One electron on the bare nuclei of C₅H₆O₂ (SMILES COc1ccoc1)

The 13 nuclei of C₅H₆O₂ are fixed by this idealized Z-matrix, in bohr and degrees:
C1
O2 C1 2.7
C3 O2 2.55 C1 114
C4 C3 2.65 O2 131.5 C1 0
C5 C4 2.6 C3 106 O2 180
O6 C5 2.55 C4 110.5 C3 0
C7 O6 2.55 C5 106.5 C4 0
H8 C1 2.05 O2 111 C3 −62
H9 C1 2.05 O2 111 C3 62
H10 C1 2.05 O2 108 C3 180
H11 C4 2.05 C3 128.5 O2 0
H12 C5 2.05 C4 134 C3 180
H13 C7 2.05 C3 134 O2 0
One nonrelativistic electron in ℝ³ has H = −½Δ − Σ Zᵢ/rᵢ in atomic units. We enclose the deepest levels of this ion, C₅H₆O₂⁵¹⁺.

Bounds are rounded outwards (lower ones down, upper ones up). Percentages come from the printed numbers.

Near a nucleus Z, the other 12 attract by Φ + U₁ + U₂ + …, where the multipole Uₗ has the angular mean square (Mₗrˡ)²/(2l+1), so M₁ is the field. Its 1s level should be near e = −Z²/2 − Φ. Distances are shown rounded, but all sums use them unrounded.
C1: Φ = 8/2.7 + 6/4.40 + 6/5.43 + 6/7.91 + 8/8.59 + 6/6.85 + 3×1/2.05 + 1/5.28 + 1/9.71 + 1/8.05 ≈ 9.877, so e ≈ −27.877. The fields, 1.1 from O2, 0.31 from C3, 0.24 from H8, 0.24 from H9 and 8 more, combine to M₁ = 1.60; M₂ = 0.370 and M₃ = 0.247.
O2: Φ = 6/2.7 + 6/2.55 + 6/4.74 + 6/6.71 + 8/6.64 + 6/4.50 + 2×1/3.93 + 1/3.86 + 1/5.62 + 1/8.72 + 1/5.41 ≈ 10.518, so e ≈ −42.518. The fields, 0.92 from C3, 0.82 from C1, 0.30 from C7, 0.27 from C4 and 8 more, combine to M₁ = 1.62; M₂ = 0.546 and M₃ = 0.232.
C3: Φ = 6/4.40 + 8/2.55 + 6/2.65 + 6/4.19 + 8/4.23 + 6/2.58 + 2×1/4.99 + 1/6.12 + 1/4.24 + 1/6.23 + 1/4.27 ≈ 13.605, so e ≈ −31.605. The fields, 1.2 from O2, 0.90 from C7, 0.85 from C4, 0.45 from O6 and 8 more, combine to M₁ = 0.286; M₂ = 0.832 and M₃ = 0.318.
C4: Φ = 6/5.43 + 8/4.74 + 6/2.65 + 6/2.6 + 8/4.23 + 6/4.18 + 2×1/5.38 + 1/7.45 + 1/2.05 + 1/4.29 + 1/6.22 ≈ 12.077, so e ≈ −30.077. The fields, 0.89 from C5, 0.85 from C3, 0.45 from O6, 0.36 from O2 and 8 more, combine to M₁ = 1.67; M₂ = 0.555 and M₃ = 0.232.
C5: Φ = 6/7.91 + 8/6.71 + 6/4.19 + 6/2.6 + 8/2.55 + 6/4.09 + 2×1/7.88 + 1/9.89 + 1/4.14 + 1/2.05 + 1/5.97 ≈ 11.546, so e ≈ −29.546. The fields, 1.2 from O6, 0.89 from C4, 0.36 from C7, 0.34 from C3 and 8 more, combine to M₁ = 1.94; M₂ = 0.589 and M₃ = 0.291.
O6: Φ = 6/8.59 + 8/6.64 + 2×6/4.23 + 2×6/2.55 + 2×1/8.87 + 1/10.3 + 1/6.20 + 1/3.90 + 1/3.89 ≈ 10.442, so e ≈ −42.442. The fields, 0.92 from C5, 0.92 from C7, 0.34 from C3, 0.34 from C4 and 8 more, combine to M₁ = 2.06; M₂ = 0.486 and M₃ = 0.234.
C7: Φ = 6/6.85 + 8/4.50 + 6/2.58 + 6/4.18 + 6/4.09 + 8/2.55 + 2×1/7.45 + 1/8.34 + 1/6.19 + 1/5.98 + 1/2.05 ≈ 12.221, so e ≈ −30.221. The fields, 1.2 from O6, 0.90 from C3, 0.40 from O2, 0.36 from C5 and 8 more, combine to M₁ = 1.81; M₂ = 0.634 and M₃ = 0.300.

Cutting space into disjoint balls and their exterior, with Neumann conditions, lowers every level. For a nucleus alone in a ball of radius d, the slopes of hydrogen's regular s and p solutions at Zd give floors, in units of Z²: O (d = 0.7) has its first two levels above −0.503×64 and −0.181×64; C (d = 0.8) has its first two levels above −0.509×36 and −0.193×36; H (d = 0.6) has no level under −2.557. In C3's ball the others attract by at most Σ Z/(distance − 0.8) ≈ 6/3.60 + 8/1.75 + 6/1.85 + 6/3.39 + 8/3.43 + 6/1.78 + 2×1/4.19 + 1/5.32 + 1/3.44 + 1/5.43 + 1/3.47, which rounds up to 18.4. The exterior's potential is harmonic, so it is lowest on some ball's surface. For each ball, here are that attraction, the floors under its first two levels, and the floor under the potential on its surface.
ball | others | first | second | surface
C1 | 13.0 | −31.4 | −20.0 | −20.5
O2, O6 | 13.2 | −45.4 | −24.8 | −24.7
C3 | 18.4 | −36.8 | −25.4 | −25.9
C4 | 15.9 | −34.3 | −22.9 | −23.4
C5 | 15.4 | −33.8 | −22.4 | −22.9
C7 | 16.4 | −34.8 | −23.4 | −23.9
H11 (the worst H) | 13.9 | −16.5 | – | −15.6
So at most 7 levels lie under ρ = −25.9, set by C3's surface, and the ground energy is at least −45.4, against −1352 for the united atom.

With that count, Temple's lower bound lies about σ²/(−25.9 − e) under the energy of a trial function with variance σ². A plain 1s has σ² ≈ M₁²/Z² + 9M₂²/2Z⁴ + 45M₃²/Z⁶. The factor 1 + Σ Uₗ(1/(lZ²) + r/((l+1)Z)), over l ≤ L, cancels those multipoles and gains about 9M₁²/4Z⁴ + 15M₂²/2Z⁶ + 525M₃²/8Z⁸.
C1: σ² ≈ 1.60²/36 + 0.370²/288 + 0.247²/1037 ≈ 0.072, and with every remainder bounded it is at most 0.073, costing 0.073/1.98 = 0.037. Polarizing gains 0.0044 + 2.2×10⁻⁵ + 2.4×10⁻⁶, and leaves σ² ≤ 0.0012, 0.00029, 0.00021 for L = 1, 2, 3.
O2: σ² ≈ 1.62²/64 + 0.546²/910 + 0.232²/5825 ≈ 0.041, and with every remainder bounded it is at most 0.042, costing 0.042/16.6 = 0.0025. Polarizing gains 0.0014 + 8.5×10⁻⁶ + 2.1×10⁻⁷, and leaves σ² ≤ 0.00038, 2.9×10⁻⁵, 1.7×10⁻⁵ for L = 1, 2, 3.
C3: σ² ≈ 0.286²/36 + 0.832²/288 + 0.318²/1037 ≈ 0.0048, and with every remainder bounded it is at most 0.0049, costing 0.0049/5.71 = 0.00086. Polarizing gains 0.00014 + 0.00011 + 4.0×10⁻⁶, and leaves σ² ≤ 0.0026, 0.00013, 1.5×10⁻⁵ for L = 1, 2, 3.
C4: σ² ≈ 1.67²/36 + 0.555²/288 + 0.232²/1037 ≈ 0.079, and with every remainder bounded it is at most 0.079, costing 0.079/4.18 = 0.019. Polarizing gains 0.0048 + 5.0×10⁻⁵ + 2.1×10⁻⁶, and leaves σ² ≤ 0.0017, 0.00028, 0.00021 for L = 1, 2, 3.
C5: σ² ≈ 1.94²/36 + 0.589²/288 + 0.291²/1037 ≈ 0.11, and with every remainder bounded it is at most 0.11, costing 0.11/3.65 = 0.030. Polarizing gains 0.0065 + 5.6×10⁻⁵ + 3.3×10⁻⁶, and leaves σ² ≤ 0.0021, 0.00049, 0.00038 for L = 1, 2, 3.
O6: σ² ≈ 2.06²/64 + 0.486²/910 + 0.234²/5825 ≈ 0.067, and with every remainder bounded it is at most 0.067, costing 0.067/16.5 = 0.0041. Polarizing gains 0.0023 + 6.8×10⁻⁶ + 2.1×10⁻⁷, and leaves σ² ≤ 0.00037, 5.3×10⁻⁵, 4.1×10⁻⁵ for L = 1, 2, 3.
C7: σ² ≈ 1.81²/36 + 0.634²/288 + 0.300²/1037 ≈ 0.092, and with every remainder bounded it is at most 0.093, costing 0.093/4.32 = 0.022. Polarizing gains 0.0057 + 6.5×10⁻⁵ + 3.5×10⁻⁶, and leaves σ² ≤ 0.0021, 0.00041, 0.00029 for L = 1, 2, 3.

Lehmann's method treats the 7 functions together: if (H−λ)(H−ρ) is negative on the span of m of them, m levels lie between λ and ρ. Terms between sites are bounded by Cauchy–Schwarz. This and Ritz's upper bounds take 1.1 s of interval arithmetic. The table has each level's enclosure without polarization, its widths before rounding as L grows, and the best enclosure.
level | near | L=0 | widths at L=1, 2, 3 | best | width/Φ
1 | O2 | [−42.5205, −42.5179] | 2×10⁻⁵, 2×10⁻⁶, 9×10⁻⁷ | [−42.5193592, −42.5193583] | 9×10⁻⁶%
2 | O6 | [−42.4465, −42.4423] | 2×10⁻⁵, 3×10⁻⁶, 2×10⁻⁶ | [−42.444742, −42.444739] | 3×10⁻⁵%
3 | C3 | [−31.60560, −31.60473] | 0.0005, 2×10⁻⁵, 4×10⁻⁶ | [−31.604997, −31.604993] | 3×10⁻⁵%
4 | C7 | [−30.243, −30.221] | 0.0005, 9×10⁻⁵, 6×10⁻⁵ | [−30.22722, −30.22715] | 0.0006%
5 | C4 | [−30.096, −30.076] | 0.0004, 6×10⁻⁵, 5×10⁻⁵ | [−30.08186, −30.08180] | 0.0005%
6 | C5 | [−29.576, −29.546] | 0.0006, 0.0001, 0.0001 | [−29.55318, −29.55308] | 0.0009%
7 | C1 | [−27.914, −27.876] | 0.0006, 0.0001, 9×10⁻⁵ | [−27.88114, −27.88103] | 0.001%

The O levels spread over at least 0.0746, from O2 up to O6. The C levels spread over at least 3.72, from C3 up to C1. To more digits C5's e is in [−29.5464478, −29.5464477], so level 6 lies between 0.00663 and 0.00674 below it. The balls' −45.4 was 6.8% too low.